The band edge of a layered potential

(a) A particle on the line has H = −d²/dx² + V (ħ²/2m = 1). V is periodic, and each period has layers of widths w = (1/2, 1/4, 1/2, 1/2) and heights h = (0, 2, 8, 2). Enclose the bottom E₀ of the spectrum.
(b) As in (a), with h = (0, 2, 8, 6).
(c) As in (a), with h = (0, 2, 8, 16).

Bounds are rounded outwards (lower ones down, upper ones up), the free gap is rounded down, and the rank-one test's sum is rounded up. Percentages come from the rounded numbers as printed.

(a) The bottom belongs to a periodic function, and H ≥ V + W′ − W² for any W. The mean of V is μ = (1/2 + 4 + 1)/(7/4) = 22/7, an upper bound. With W′ = μ − V, W passes the interfaces at 0, 11/7, 13/7, −4/7, 0 plus a constant, so centring it gives E₀ ≥ 22/7 − (17/14)² = 327/196 > 1.668.

On one period −d²/dx² ≥ Δ(1 − |1⟩⟨1|), with Δ ≤ 4π²/(Σw)², the free gap, and |1⟩ the normalized constant. By Cauchy–Schwarz, H ≥ E if E < Δ and Σw/(h + Δ − E) ≤ Σw/Δ. Here 64π²/49 > 25/2 = Δ, and E = 49/20 passes the rank-one test: 10/201 + 5/241 + 10/361 + 10/241 ≤ 0.1397 ≤ 7/50. So E₀ ≥ 49/20 = 2.45.

For an upper bound let g be periodic with mean zero and g″ = V − μ, so that ∫Vg = −∫g′². At depth t in each layer, the first-order correction is
  g = 13/56 + 4t/7 − 11t²/7: ∫g′² = 37/294, ∫g² = 2887/94080
  g = 1/8 − t − 4t²/7: ∫g′² = 193/588, ∫g² = 109/62720
  g = −9/56 − 9t/7 + 17t²/7: ∫g′² = 73/294, ∫g² = 1261/31360
  g = −11/56 + 8t/7 − 4t²/7: ∫g′² = 8/21, ∫g² = 269/31360
In all ∫g′² = 13/12, ∫g² = 2183/26880 and ∫(V − μ)g² = 64/735. So 1 + (4/5)g gives E₀ ≤ 22/7 + (−26/25 + 1024/18375)/(7/4 + 2183/42000) < 2.597.

So 2.450 ≤ E₀ ≤ 2.597, a gap of 26% of the depth below V's mean (0.555). Numerically (uncertified) E₀ ≈ 2.5879. On the same scale the lower bounds 1.668 and 2.450 miss it by 166% and 25%, and the upper bounds 3.143 and 2.597 by 100% and 1.6%.

(b) The mean of V is μ = (1/2 + 4 + 3)/(7/4) = 30/7, an upper bound. With W′ = μ − V, W passes the interfaces at 0, 15/7, 19/7, 6/7, 0 plus a constant, so centring it gives E₀ ≥ 30/7 − (19/14)² = 479/196 > 2.4438.

Here 64π²/49 > 25/2 = Δ, and E = 17/5 passes the rank-one test: 5/91 + 5/222 + 5/171 + 5/151 ≤ 0.13982 ≤ 7/50. So E₀ ≥ 17/5 = 3.4.

At depth t in each layer, the first-order correction is
  g = 1/7 + 9t/7 − 15t²/7: ∫g′² = 3/14, ∫g² = 33/784
  g = 1/4 − 6t/7 − 8t²/7: ∫g′² = 1/3, ∫g² = 247/47040
  g = −1/28 − 10t/7 + 13t²/7: ∫g′² = 79/294, ∫g² = 53/1680
  g = −2/7 + 3t/7 + 6t²/7: ∫g′² = 39/98, ∫g² = 53/3920
In all ∫g′² = 17/14, ∫g² = 207/2240 and ∫(V − μ)g² = −51/980. So 1 + g gives E₀ ≤ 30/7 + (−17/14 − 51/980)/(7/4 + 207/2240) < 3.5984.

So 3.4000 ≤ E₀ ≤ 3.5984, a gap of 29% of the depth below V's mean (0.691). Numerically (uncertified) E₀ ≈ 3.59423. On the same scale the lower bounds 2.4438 and 3.4000 miss it by 166% and 28%, and the upper bounds 4.2858 and 3.5984 by 100% and 0.60%.

(c) The mean of V is μ = (1/2 + 4 + 8)/(7/4) = 50/7, an upper bound. With W′ = μ − V, W passes the interfaces at 0, 25/7, 34/7, 31/7, 0 plus a constant, so centring it gives E₀ ≥ 50/7 − (17/7)² = 61/49 > 1.24.

Here 64π²/49 > 25/2 = Δ, and E = 9/2 passes the rank-one test: 1/16 + 1/40 + 1/32 + 1/48 ≤ 0.13959 ≤ 7/50. So E₀ ≥ 9/2 = 4.5.

At depth t in each layer, the first-order correction is
  g = −9/112 + 43t/14 − 25t²/7: ∫g′² = 1597/1176, ∫g² = 7183/75264
  g = 9/16 − t/2 − 18t²/7: ∫g′² = 283/784, ∫g² = 38807/752640
  g = 31/112 − 25t/14 + 3t²/7: ∫g′² = 487/392, ∫g² = 13067/376320
  g = −57/112 − 19t/14 + 31t²/7: ∫g′² = 199/168, ∫g² = 47363/376320
In all ∫g′² = 199/48, ∫g² = 33071/107520 and ∫(V − μ)g² = 3099/15680. So 1 + (3/4)g gives E₀ ≤ 50/7 + (−995/256 + 27891/250880)/(7/4 + 99213/573440) < 5.18.

So 4.50 ≤ E₀ ≤ 5.18, a gap of 33% of the depth below V's mean (2.04). Numerically (uncertified) E₀ ≈ 5.102. On the same scale the lower bounds 1.24 and 4.50 miss it by 189% and 30%, and the upper bounds 7.15 and 5.18 by 100% and 3.8%.